Ar¹⁶⁺ in a plasma of screening length 5/18

In atomic units and in the continuum, two electrons around a fixed nucleus have H = Σ (pᵢ²/2 − 18y(rᵢ)) + Σ y(rᵢⱼ), with y = e^(−3.6r)/r and one pair. Bound the lowest energy E.

Final and intermediate bounds are rounded outwards (lower ones down, upper ones up). Gaps come from the printed bounds.

1. Hulthén's potential. The s levels of Hulthén's −18δ/(e^(δr) − 1) are −(18/k − kδ/2)₊²/2, for k = 1, 2, …. The same formula with k > ℓ bounds the others, as lowering the centrifugal 1/r² to δ²/(4 sinh²(δr/2)) keeps it solvable. With δ = 3.6 that potential lies below −18y, so without repulsion E ≥ −2·16.2²/2 = −262.44.
δ = 7.2 fits better: with x = 3.6r, y exceeds δ/(e^(δr) − 1) by 3.6e^(−x)(1/x − 1/sinh x) ≤ 3.6x·e^(−x)/6 < 3.6/16. That costs at most 4.05 a particle, and E ≥ −2·(14.4²/2 + 4.05) = −215.46.

2. Bazley's projection. That potential's ground state is (e^(−14.4r) − e^(−21.6r))/r, at −103.68, and everything else lies at least 102.06 higher. In it
⟨e^(3.6r)⟩ = (1/25.2 − 2/32.4 + 1/39.6)/(1/28.8 − 2/36 + 1/43.2) ≤ 1.386,
⟨r·e^(3.6r)⟩ = (1/25.2² − 2/32.4² + 1/39.6²)/(1/28.8 − 2/36 + 1/43.2) ≤ 0.1328.
As 1/y(r₁₂) ≤ (r₁ + r₂)e^(3.6(r₁ + r₂)), Cauchy–Schwarz makes y(r₁₂) at least 1/(2·1.386·0.1328) ≥ 2.716 times the projector on two such orbitals. With n particles in the orbital, the extra energy is at least 2.716 (n = 2), 102.06 (n = 1) or 2·102.06 (n = 0). So E ≥ −215.46 + 2.716 ≥ −212.75.

3. Trial states. In e^(−18r), ⟨y(r)⟩ = 4·18³/39.6² ≥ 14.8760. The distance u = r₁₂ has the density (2916u² + 104976u³ + 1259712u⁴)e^(−36u), so ⟨y(r₁₂)⟩ = 18³/(2·39.6²) + 2·18⁴/39.6³ + 4·18⁵/39.6⁴ ≤ 8.3140. Hence E ≤ 2·(18²/2 − 18·14.8760) + 8.3140 ≤ −203.22.
In e^(−17.3r), ⟨y(r)⟩ = 4·17.3³/38.2² ≥ 14.1929 and ⟨y(r₁₂)⟩ = 17.3³/(2·38.2²) + 2·17.3⁴/38.2³ + 4·17.3⁵/38.2⁴ ≤ 7.8990. Hence E ≤ 2·(17.3²/2 − 18·14.1929) + 7.8990 ≤ −203.75.

Result: −212.75 ≤ E ≤ −203.75. Relative to the trial state's total binding, 203.75, the gaps are 28.8% (δ = 3.6), 5.7% (δ = 7.2) and 4.4% (Bazley). With one particle fewer the energy is at least −(103.68 + 4.05) = −107.73, so the last one is bound by at least 96.02.

Second case. Two electrons around a fixed nucleus have H = Σ (pᵢ²/2 − 18y(rᵢ)) + Σ y(rᵢⱼ), with y = e^(−6.3r)/r and one pair.

1. Hulthén's potential. With δ = 6.3 that potential lies below −18y, so without repulsion E ≥ −2·14.85²/2 ≥ −220.53.
δ = 12.6 fits better: with x = 6.3r, y exceeds δ/(e^(δr) − 1) by 6.3e^(−x)(1/x − 1/sinh x) ≤ 6.3x·e^(−x)/6 < 6.3/16. That costs at most 7.088 a particle, and E ≥ −2·(11.7²/2 + 7.088) ≥ −151.07.

2. Bazley's projection. That potential's ground state is (e^(−11.7r) − e^(−24.3r))/r, at −68.445, and everything else lies at least 68.445 higher. In it
⟨e^(6.3r)⟩ = (1/17.1 − 2/29.7 + 1/42.3)/(1/23.4 − 2/36 + 1/48.6) ≤ 1.906,
⟨r·e^(6.3r)⟩ = (1/17.1² − 2/29.7² + 1/42.3²)/(1/23.4 − 2/36 + 1/48.6) ≤ 0.2207.
As 1/y(r₁₂) ≤ (r₁ + r₂)e^(6.3(r₁ + r₂)), Cauchy–Schwarz makes y(r₁₂) at least 1/(2·1.906·0.2207) ≥ 1.188 times the projector on two such orbitals. With n particles in the orbital, the extra energy is at least 1.188 (n = 2), 68.445 (n = 1) or 2·68.445 (n = 0). So E ≥ −151.07 + 1.188 ≥ −149.89.

3. Trial states. In e^(−18r), ⟨y(r)⟩ = 4·18³/42.3² ≥ 13.0375. The distance u = r₁₂ has the density (2916u² + 104976u³ + 1259712u⁴)e^(−36u), so ⟨y(r₁₂)⟩ = 18³/(2·42.3²) + 2·18⁴/42.3³ + 4·18⁵/42.3⁴ ≤ 6.7645. Hence E ≤ 2·(18²/2 − 18·13.0375) + 6.7645 ≤ −138.58.
In e^(−16.5r), ⟨y(r)⟩ = 4·16.5³/39.3² ≥ 11.6339 and ⟨y(r₁₂)⟩ = 16.5³/(2·39.3²) + 2·16.5⁴/39.3³ + 4·16.5⁵/39.3⁴ ≤ 5.9473. Hence E ≤ 2·(16.5²/2 − 18·11.6339) + 5.9473 ≤ −140.62.

Result: −149.89 ≤ E ≤ −140.62. Relative to the trial state's total binding, 140.62, the gaps are 56.8% (δ = 6.3), 7.4% (δ = 12.6) and 6.6% (Bazley). With one particle fewer the energy is at least −(68.445 + 7.088) ≥ −75.54, so the last one is bound by at least 65.08.

Third case. Two electrons around a fixed nucleus have H = Σ (pᵢ²/2 − 18y(rᵢ)) + Σ y(rᵢⱼ), with y = e^(−9r)/r and one pair.

1. Hulthén's potential. With δ = 9 that potential lies below −18y, so without repulsion E ≥ −2·13.5²/2 = −182.25.
δ = 18 fits better: with x = 9r, y exceeds δ/(e^(δr) − 1) by 9e^(−x)(1/x − 1/sinh x) ≤ 9x·e^(−x)/6 < 9/16. That costs at most 10.125 a particle, and E ≥ −2·(9²/2 + 10.125) = −101.25.

2. Bazley's projection. That potential's ground state is (e^(−9r) − e^(−27r))/r, at −40.5, and everything else lies at least 40.5 higher. In it
⟨e^(9r)⟩ = (1/9 − 2/27 + 1/45)/(1/18 − 2/36 + 1/54) = 3.2,
⟨r·e^(9r)⟩ = (1/9² − 2/27² + 1/45²)/(1/18 − 2/36 + 1/54) ≤ 0.5452.
As 1/y(r₁₂) ≤ (r₁ + r₂)e^(9(r₁ + r₂)), Cauchy–Schwarz makes y(r₁₂) at least 1/(2·3.2·0.5452) ≥ 0.2865 times the projector on two such orbitals. With n particles in the orbital, the extra energy is at least 0.2865 (n = 2), 40.5 (n = 1) or 2·40.5 (n = 0). So E ≥ −101.25 + 0.2865 ≥ −100.97.

3. Trial states. In e^(−18r), ⟨y(r)⟩ = 4·18³/45² = 11.52. The distance u = r₁₂ has the density (2916u² + 104976u³ + 1259712u⁴)e^(−36u), so ⟨y(r₁₂)⟩ = 18³/(2·45²) + 2·18⁴/45³ + 4·18⁵/45⁴ = 5.5872. Hence E ≤ 2·(18²/2 − 18·11.52) + 5.5872 ≤ −85.13.
In e^(−15.4r), ⟨y(r)⟩ = 4·15.4³/39.8² ≥ 9.22265 and ⟨y(r₁₂)⟩ = 15.4³/(2·39.8²) + 2·15.4⁴/39.8³ + 4·15.4⁵/39.8⁴ ≤ 4.3180. Hence E ≤ 2·(15.4²/2 − 18·9.22265) + 4.3180 ≤ −90.53.

Result: −100.97 ≤ E ≤ −90.53. Relative to the trial state's total binding, 90.53, the gaps are 101% (δ = 9), 11.8% (δ = 18) and 11.5% (Bazley). With one particle fewer the energy is at least −(40.5 + 10.125) ≥ −50.63, so the last one is bound by at least 39.9.